The saturation field of the spin-(2, 1) XXZ chain with single-ion anisotropy and biquadratic exchange

Each cell n ∈ ℤ has spins aₙ and bₙ of lengths 2 and 1 (ħ = 1), and

H = H₀ − h Sᶻ_total, with H₀ = Σₙ [aˣₙbˣₙ + aʸₙbʸₙ + bˣₙaˣₙ₊₁ + bʸₙaʸₙ₊₁ + 3 (aᶻₙbᶻₙ + bᶻₙaᶻₙ₊₁) + 0.25 [(aᶻₙ)² + (bᶻₙ)²] − 0.2 [(aₙ·bₙ)² + (bₙ·aₙ₊₁)²]].

Bracket h_sat, the least h at which the polarized state is a ground state.

Bounds and percentage ranges are rounded outwards (lower ends down, upper ends up), but values after ≈ are rounded to the nearest. Excesses come from the printed numbers.

The polarized state has ⟨H₀⟩ = 2 × 3 × 2 + 0.25 × 4 + 0.25 × 1 − 2 × 0.2 × 4 = 11.65 per cell. A magnon (one spin lowered by a step) of momentum k costs an eigenvalue of h + T, where the Hermitian matrix T has

T_aa = −6.35, T_bb = −11.45, T_ab = 0.8√2 (1 + e^(−ik)).

With u = cos k, det(h + T) = h² − 17.8h − 2.56u + 70.1475. This is h² − 17.8h + 67.5875 at k = 0 and (h − 6.35)(h − 11.45) at k = π. Over all k, the largest root in h occurs at k = 0. Below it a magnon lowers the energy, so h_sat ≥ h₁ = (178 + √4649)/20 ≈ 12.30918.

N magnons that change H₀ by E prove h_sat ≥ −E/N. A site named twice is lowered twice. On Bloch sums of the magnon pairs a₁b₁, b₁b₁, b₁a₂ and b₁b₂ with momentum 0, H₀ changes by [[−15.6, 1.4√2, 0, 0.8√2], [1.4√2, −24.8, 1.4√2, 0], [0, 1.4√2, −15.6, 0.8√2], [0.8√2, 0, 0.8√2, −22.9]], with lowest level at most −25.6586, so h_sat ≥ 12.8293, above h₁. Each row below limits the span from the first magnon to the last, in sites ordered a₁, b₁, a₂, …, which cramps the larger N.

N | greatest span | states | momentum | mean span | h_sat ≥ | above h₁?
2 | 48 | 98 | 0 | 0.2 | 12.9514 | yes
3 | 24 | 649 | 0 | 8.9 | 12.7355 | yes
4 | 12 | 885 | 0 | 7.0 | 12.9393 | yes
5 | 8 | 872 | 0 | 6.0 | 12.7554 | yes
6 | 6 | 662 | 0 | 4.2 | 12.7449 | yes

The two magnons favour b₁b₁ (84%), a₁b₁ (5.0%) and b₁a₂ (5.0%), with the rest spread over other configurations.

From above, H is the sum of the translates of

K = aˣ₂bˣ₂ + aʸ₂bʸ₂ + bˣ₁aˣ₂ + bʸ₁aʸ₂ + 3 (aᶻ₂bᶻ₂ + bᶻ₁aᶻ₂) + (1/4) (aᶻ₂)² + (1/8) [(bᶻ₁)² + (bᶻ₂)²] − (1/5) [(a₂·b₂)² + (b₁·a₂)²] − h[aᶻ₂ + (1/2) (bᶻ₁ + bᶻ₂)],

whose polarized state lies below all its states with 1, 2, 3 and 4 magnons beyond h ≈ 12.309, 13.021, 12.652 and 12.678 respectively (no larger number needs more than the highest of these), so h_sat ≤ 13.021. Longer runs of sites, and added terms that cancel between translates, give these upper bounds:

best cluster tried of each length | equal shares | best terms added | excess over 12.9514 | time
b₁a₂b₂ | 13.021 | 13.021 | 0.54% | 0.1 s
a₁…b₂ | 19.266 | 12.998 | 0.36% | 0.3 s
b₁…b₃ | 19.001 | 12.965 | 0.11% | 0.7 s

So 12.9514 ≤ h_sat ≤ 12.965, which exceeds h₁ by 5.2 to 5.4%. The lower bound comes from the row with N = 2 and greatest span 48, and the upper from the row b₁…b₃, by separate certificates that are not printed.

With coupling g on (aₙ·bₙ)² + (bₙ·aₙ₊₁)², and 2, 3 and 4 magnons kept within spans of only 32, 16 and 10 sites, which can understate or hide their binding:

g | h₁ | reached at | from 2 to 4 magnons | best upper bound on b₁…b₃
−0.1 | (184 + √5401)/20 ≈ 12.8746 | k = 0 | not needed | 12.8746
−0.3 | 11.75 | k = 0 | 13.2678 (N = 2) | 13.2727
−0.4 | (166 + √3361)/20 ≈ 11.1987 | k = 0 | 13.6094 (N = 2) | 13.6116
−0.6 | (154 + √2361)/20 ≈ 10.1295 | k = 0 | 14.3265 (N = 2) | 14.3270
−0.8 | (142 + √1649)/20 ≈ 9.1304 | k = 0 | 15.0694 (N = 2) | 15.0695